A spin-1 Coulomb problem with Rashba coupling, in a Zeeman field

In effective atomic units, H = ½p² + 3(S_xp_y − S_yp_x) − 0.25S_z − 1/r, with spin-1 matrices S. Enclose E, the second level with J_z = L_z + S_z = 1, in the 2D continuum.

Bounds, including intermediate ones, are rounded outwards (lower ones down, upper ones up), and each ε up to which W ≥ 0 is proved is rounded down. Gaps and percentages come from the printed numbers.

Without the attraction, H₀ has the lowest band ½p² − √((3p_y)² + (3p_x)² + 0.25²). At its minimum the spin makes an angle with the field whose cosine is 1/36, and the energy is E₀ = −3²/2 − 0.25²/18 ≈ −4.50347.

Giving 0.09p² to the attraction puts its second level in this sector, n = 3/2, at −(2/9)/0.18. Then the band of H₀ − 0.09p² starts at −3²/1.64 − 0.82·0.25²/18 ≥ −5.4907. Together, E ≥ −6.7253.

To prove E ≥ ε, show that H − ε has at most one negative eigenvalue. For a share t of the kinetic energy, write H − ε = [t(p² + λ²)/2 − 1/r] + W. The bracket is diagonal in the Sturmians, which are Coulomb functions with the common exponent λ and ⟨1/r⟩ = 1. Its entries are tλn − 1, with n = radial nodes + |m| + ½, so only the first few are negative. If W ≥ 0, then W ≥ WP(PWP)⁻¹PW for any projector P (Aronszajn), and with P on a few Sturmians that leaves a finite matrix.

Now P takes all Sturmians with n ≤ N. The upper bound is Rayleigh–Ritz's in the same shells, with its own λ, and both are checked in interval arithmetic.
N | functions | λ | t | lower | upper | gap/binding | seconds, given λ
3/2 | 3 | 3.5 | 0.13 | −6.0 | −0.4 | 14 | 0.009
5/2 | 6 | 3.5 | 0.102 | −5.64 | −1.9 | 9.4 | 0.01
9/2 | 12 | 3 | 0.083 | −5.29 | −4.11 | 3.0 | 0.009
13/2 | 18 | 3 | 0.065 | −5.13 | −4.61 | 1.3 | 0.009
19/2 | 27 | 3 | 0.052 | −4.986 | −4.829 | 0.39 | 0.009
27/2 | 39 | 3 | 0.045 | −4.921 | −4.888 | 0.083 | 0.01
39/2 | 57 | 3 | 0.043 | −4.9025 | −4.90041 | 0.0053 | 0.01
55/2 | 81 | 3 | 0.043 | −4.901319 | −4.901279 | 1.0e-4 | 0.01
79/2 | 117 | 3 | 0.043 | −4.901298213 | −4.901298137 | 1.9e-7 | 0.02
With E₀ = −1297/288, the binding energy obeys 0.397825914 ≤ E₀ − E ≤ 0.397825991, and relative gaps use its lower end. The earlier lower bound falls short of the best upper one by 458% (shared kinetic energy).

At N = 55/2 and λ = 3, a small t leaves more Sturmians with tλn < 1, and a large t makes W ≥ 0 fail sooner:
t | 1/(tλ) | W ≥ 0 is proved up to ε = | lower
0.004 | 83.3 | −4.5396 | none found
0.01 | 33.3 | −4.5939 | none found
0.02 | 16.7 | −4.6853 | −4.90151
0.043 | 7.75 | −4.8991 | −4.901319
0.085 | 3.92 | −5.3038 | −5.304

The best Ritz function's moments (uncertified) are ⟨1/r⟩ ≈ 0.707, ⟨r⟩ ≈ 1.91, ⟨S_xp_y − S_yp_x⟩ ≈ −3.03 and ⟨S_z⟩ ≈ 0.0407. The weights of abs(m) = 0, 1 and 2 are 0.2710, 0.4987 and 0.2303.

Other levels, bounded the same way:
sector | level | lower | upper | level − E ≥ | ≤
J_z = 0 | 1 | −8.18917 | −8.18915 | −3.28788 | −3.28785
J_z = 2 | 1 | −5.55019 | −5.55018 | −0.64890 | −0.64888
J_z = −1 | 1 | −7.05258 | −7.05251 | −2.15129 | −2.15121
J_z = 1 | 1 | −7.18742 | −7.18737 | −2.28613 | −2.28607

Varying the Zeeman field:
Zeeman field | E₀ | binding at least | at most
0 | −4.5 | 0.39488 | 0.39489
0.125 | −5185/1152 | 0.39628 | 0.39629
0.25 | −1297/288 | 0.39782 | 0.39783
0.5 | −325/72 | 0.40135 | 0.40136
1 | −41/9 | 0.41031 | 0.41032